Two-sided Dirac bounds for a quark with scalar confinement

In the continuum in two dimensions (ħ = c = 1, unit mass), the radial Dirac equations are G′ + κG/r = (1 + S + E − V)F and F′ − κF/r = (1 + S − E + V)G, with V = 0 and S = 0.4r^(3/2). Bound the lowest level above −1 for κ = −1/2, κ = −3/2 and κ = 1/2. Errors are relative to E.

Bounds are rounded outwards (lower ones down, upper ones up). Errors come from the printed numbers.

Eliminating F shows that Q = ∫[(G′ + κG/r)²/(1 + S + E − V) + (1 + S − E + V)G²] dr vanishes on an eigenfunction. Its denominator is positive for E > −1, as V ≤ S. Completing the square with any guess y(r) for −F/G gives Q ≥ ∫(1 + y²)(L − E)G² dr, where L = V + ((1 + S)(1 − y²) + y′ − 2κy/r)/(1 + y²). So E ≥ inf L. Since Q falls as E rises, any G with Q < 0 at a trial energy puts a level below it (Talman's minimax). Averages are taken in G². From a simple start, and with coefficients from convex optimization, each step adds the term that does best and can be rounded and proved in interval arithmetic, with near ties going to the shorter formula. A few of the others, picked by rank, are compared with it, using unrounded and uncertified optima. The tables give L at a few radii, the lower bound's error, and the time to round and prove it. Errors are measured from the middle of a validated node count's interval.

Take κ = −1/2.
1. With y = 0.3, L = V + (0.91(1 + S) + 0.3/r)/1.09 ≥ 1.41, tightest at r ≈ 0.79.
2. Adding r e^(−0.2r) removes 98% of the error. That gain would be 98% as large with r/√(4 + r²) and 33% with r/(0.25 + r²). The constant drops out. With y = 0.346r e^(−0.2r), y′ + y/r = 0.0692(10 − r)e^(−0.2r) and L ≥ 1.664, tightest at r ≈ 1.0.
3. Adding r/√(25 + r²) removes 82% of the error. That gain would be 97% as large with r e^(−0.5r) and under 1% with e^(−2r). With y = 0.315r e^(−0.2r) + 0.133r/√(25 + r²), y′ + y/r = 0.063(10 − r)e^(−0.2r) + 0.133(50 + r²)/(25 + r²)^(3/2) and L ≥ 1.66749, tightest at r ≈ 0.53 and 1.5.
4. Adding r e^(−5r) removes 39% of the error. That gain would be 78% as large with r/(0.04 + r²) and 1.9% with r/(2 + r). With y = 0.316r e^(−0.2r) + 0.128r/√(25 + r²) − 0.007r e^(−5r), y′ + y/r = 0.0632(10 − r)e^(−0.2r) + 0.128(50 + r²)/(25 + r²)^(3/2) + 0.007(5r − 2)e^(−5r) and L ≥ 1.66779, tightest at r ≈ 0.11, 0.47 and 1.4.
A node count gives 1.6682510 < E < 1.6682511.
step | L(0.1) | L(0.45) | L(0.92) | L(1.5) | L(2) | error | time
1 | 3.60 | 1.55 | 1.43 | 1.63 | 1.92 | 15% | 10 ms
2 | 1.6811 | 1.6683 | 1.6641 | 1.6676 | 1.6820 | 0.25% | 60 ms
3 | 1.67416 | 1.66758 | 1.66793 | 1.66753 | 1.66951 | 0.046% | 0.1 s
4 | 1.66781 | 1.66781 | 1.66801 | 1.66781 | 1.67049 | 0.028% | 0.3 s
G = √r e^(−r) has ⟨V + S⟩ = 3√2 √π/16 ≈ 0.4700 and ⟨1²/(2.79 + S − V)⟩ ≈ 0.3125, whose sum is below 0.79, so E ≤ 1.79 (7.3%). G = √r e^(−0.441r²) has ⟨V + S⟩ ≈ 0.40392768 and ⟨(0.882r)²/(2.66832 + S − V)⟩ ≈ 0.26438526, whose sum is below 0.66832, so E ≤ 1.66832 (0.0041%). The Schrödinger equation gives about 1.829, rest mass included, which these bounds exclude even without the node count.

Take κ = −3/2.
1. With y = 0.3, L = V + (0.91(1 + S) + 0.9/r)/1.09 ≥ 1.96, tightest at r ≈ 1.2.
2. Adding r/(25 + r²) removes 98% of the error. That gain would be 94% as large with r e^(−0.2r). With y = 0.03 + 5.77r/(25 + r²), y′ + 3y/r = 0.09/r + 11.54(50 + r²)/(25 + r²)² and L ≥ 2.1356, tightest at r ≈ 0.91 and 2.1.
3. Adding r/(1 + r²) removes 65% of the error. That gain would be 95% as large with r e^(−5r). With y = 0.0004 + 5.91r/(25 + r²) + 0.0441r/(1 + r²), y′ + 3y/r = 0.0012/r + 11.82(50 + r²)/(25 + r²)² + 0.0882(2 + r²)/(1 + r²)² and L ≥ 2.1383, tightest at r ≈ 0.99 and 1.9.
A node count gives 2.139731 < E < 2.139732.
step | L(0.4) | L(0.89) | L(1.4) | L(2) | L(3) | error | time
1 | 2.98 | 2.04 | 1.98 | 2.19 | 2.85 | 8.4% | 10 ms
2 | 2.1918 | 2.1359 | 2.1388 | 2.1359 | 2.1715 | 0.19% | 80 ms
3 | 2.1434 | 2.1385 | 2.1389 | 2.1386 | 2.1848 | 0.067% | 0.3 s
G = r^(3/2) e^(−1.4r) has ⟨V + S⟩ = 45√70 √π/896 ≈ 0.7448 and ⟨1.4²/(3.25 + S − V)⟩ ≈ 0.4990, whose sum is below 1.25, so E ≤ 2.25 (5.2%). G = r^(3/2) e^(−0.453r²) has ⟨V + S⟩ ≈ 0.6927826 and ⟨(0.906r)²/(3.1399 + S − V)⟩ ≈ 0.4471101, whose sum is below 1.1399, so E ≤ 2.1399 (0.0079%).

Take κ = 1/2.
1. With y = −0.66/r + 0.4, y′ − y/r = 1.32/r² − 0.4/r and L ≥ 2.02, tightest at r ≈ 0 and 1.3.
2. Adding r e^(−0.2r) removes 98% of the error. That gain would be 99.7% as large with e^(−0.5r). With y = −0.62/r + 0.002 + 0.362r e^(−0.2r), y′ − y/r = 1.24/r² − 0.002/r − 0.0724r e^(−0.2r) and L ≥ 2.2035, tightest at r ≈ 1.6.
3. Adding r/(5 + r) removes 82% of the error. That gain would be 85% as large with e^(−0.2r). With y = −0.62377/r + 0.016 + 0.22r e^(−0.2r) + 0.64066r/(5 + r), y′ − y/r = 1.24754/r² − 0.016/r − 0.044r e^(−0.2r) − 0.64066r/(5 + r)² and L ≥ 2.20627, tightest at r ≈ 0, 0.84 and 2.0.
A node count gives 2.206886 < E < 2.206887.
step | L(0.2) | L(0.73) | L(1.3) | L(1.9) | L(3) | error | time
1 | 2.48 | 2.28 | 2.02 | 2.19 | 2.90 | 8.5% | 70 ms
2 | 2.2133 | 2.2047 | 2.2048 | 2.2052 | 2.2763 | 0.15% | 0.1 s
3 | 2.21050 | 2.20640 | 2.20678 | 2.20634 | 2.21679 | 0.028% | 0.3 s
G = r^(3/2) e^(−1.4r) has ⟨V + S⟩ = 45√70 √π/896 ≈ 0.7448 and ⟨(2/r − 1.4)²/(3.32 + S − V)⟩ ≈ 0.5648, whose sum is below 1.32, so E ≤ 2.32 (5.1%). G = r^(3/2) e^(−0.441r²) has ⟨V + S⟩ ≈ 0.7068734 and ⟨(2/r − 0.882r)²/(3.20727 + S − V)⟩ ≈ 0.5003905, whose sum is below 1.20727, so E ≤ 2.20727 (0.017%).

Without the node counts, the best bounds above put E(−3/2) − E(−1/2) between 0.4699 and 0.4722, and E(1/2) − E(−3/2) between 0.0663 and 0.0690, which fixes the sign of this spin–orbit splitting.